Three proposed lower bounds for three attracting masses, 3, 5 and 9

In the 3D continuum (ħ = 1), three particles with masses 3, 5 and 9 have
H = p₁²/6 + p₂²/10 + p₃²/18 − 3/r₁₂ − 3/r₁₃ − 1/r₂₃.
E is the bottom of the spectrum at zero total momentum.
Test these claims.
(a) With reduced masses 15/8, 9/4 and 45/14, no pair can lie below its own ground state, so E ≥ −135/16 − 81/8 − 45/28.
(b) Replace each −g/r by its tangent in r², −3g/(2d) + gr²/(2d³), with g/d³ = 3mᵢmⱼ. All six modes then have frequency √51, so E ≥ 3√51 − 1.5·(405^(1/3) + 729^(1/3) + 135^(1/3)).
(c) Pair 13 has at least −81/8, and particle 2, with reduced mass 60/17, is bound best when the pair is one point, so E ≥ −81/8 − (60/17)·4²/2.

Final and intermediate bounds are rounded outwards (lower ones down, upper ones up) unless marked otherwise, with their coefficients rounded in the safe direction. Gaps come from the printed bounds.

1. A trial state. Any state's mean energy bounds E from above. Put r₁₂ = x + y, r₁₃ = x + z, r₂₃ = y + z, with volume r₁₂r₁₃r₂₃ dx dy dz. For the weight exp(−αx − βy − γz), let Π = αβγ. In units of 1/Π³, the overlap (the integral of 1) is 2(α + β + γ)(αβ + αγ + βγ) − 4Π, and the integral of 1/r₁₂ is 2α²β² + (α + β + γ)Π. By parts, ψ = e^(−F) has ⟨p²⟩ = ⟨∇²F⟩/2. Take ψ = exp(−3r₁₂/2 − 2r₁₃ − 3r₂₃/2).
ψ² has (α, β, γ) = (7, 6, 7), Π = 294 and overlap 2·20·133 − 4·294 = 4144. 1/r₁₂ gives 2·42² + 5880 = 9408, 1/r₁₃ gives 2·49² + 5880 = 10682 and 1/r₂₃ gives 2·42² + 5880 = 9408.
Then p₁² gives (3/2)·9408 + 2·10682 = 35476, p₂² gives (3/2)·9408 + (3/2)·9408 = 28224 and p₃² gives 2·10682 + (3/2)·9408 = 35476. The kinetic energy is (1/6)·35476 + 0.1·28224 + (1/18)·35476 = 481768/45 and the net attraction is 3·9408 + 3·10682 + 9408 = 69678.
Multiplying the exponents by λ gives ⟨H⟩ ≤ 2.5835λ² − 16.814λ. At λ ≈ 3.254, E ≤ −16.814²/(4·2.5835) ≤ −27.35.

2. A bound that holds. Each of these momenta is conjugate to its pair's separation, and is squared using p₁ + p₂ + p₃ = 0:
k₁₂ = 0.45p₁ − 0.55p₂, k₁₂² = 0.45p₁² + 0.55p₂² − 0.2475p₃²
k₁₃ = 0.55p₁ − 0.45p₃, k₁₃² = 0.55p₁² − 0.2475p₂² + 0.45p₃²
k₂₃ = 2p₂/3 − p₃/3, k₂₃² = −2p₁²/9 + 2p₂²/3 + p₃²/3
The kinetic energy is at least 0.184k₁₂² + 0.177k₁₃² + 0.0639k₂₃², term by term:
p₁²: 0.45·0.184 + 0.55·0.177 − (2/9)·0.0639 ≤ 1/6
p₂²: 0.55·0.184 − 0.2475·0.177 + (2/3)·0.0639 ≤ 0.1
p₃²: −0.2475·0.184 + 0.45·0.177 + (1/3)·0.0639 ≤ 1/18
As ak² − g/r ≥ −g²/(4a), E ≥ −(9/0.184 + 9/0.177 + 1/0.0639)/4 ≥ −28.86.

3. The claims.
(a) comes to −20.17 (rounded down), and is false: the trial state lies at least 7.18 below it. At zero total momentum the pairs' kinetic energies add up to the total only with the weights (mᵢ + mⱼ)/17, which are 8/17, 12/17 and 14/17.
(b) comes to −10.87 (rounded down), and is false: the trial state lies at least 16.48 below it. −1/r is concave in r², so its tangents lie above it, and the number is an upper bound.
(c) comes to −38.37 (rounded down), and is sound. In Jacobi coordinates the kinetic energy has no cross term, and at fixed r₁₃ the outer part can be shared as 3 : 1 between two atoms.

Result: −28.86 ≤ E ≤ −27.35. Relative to the trial state's total binding, 27.35, the gaps are 5.5% (shared kinetic energy) and 40.3% (claim (c)).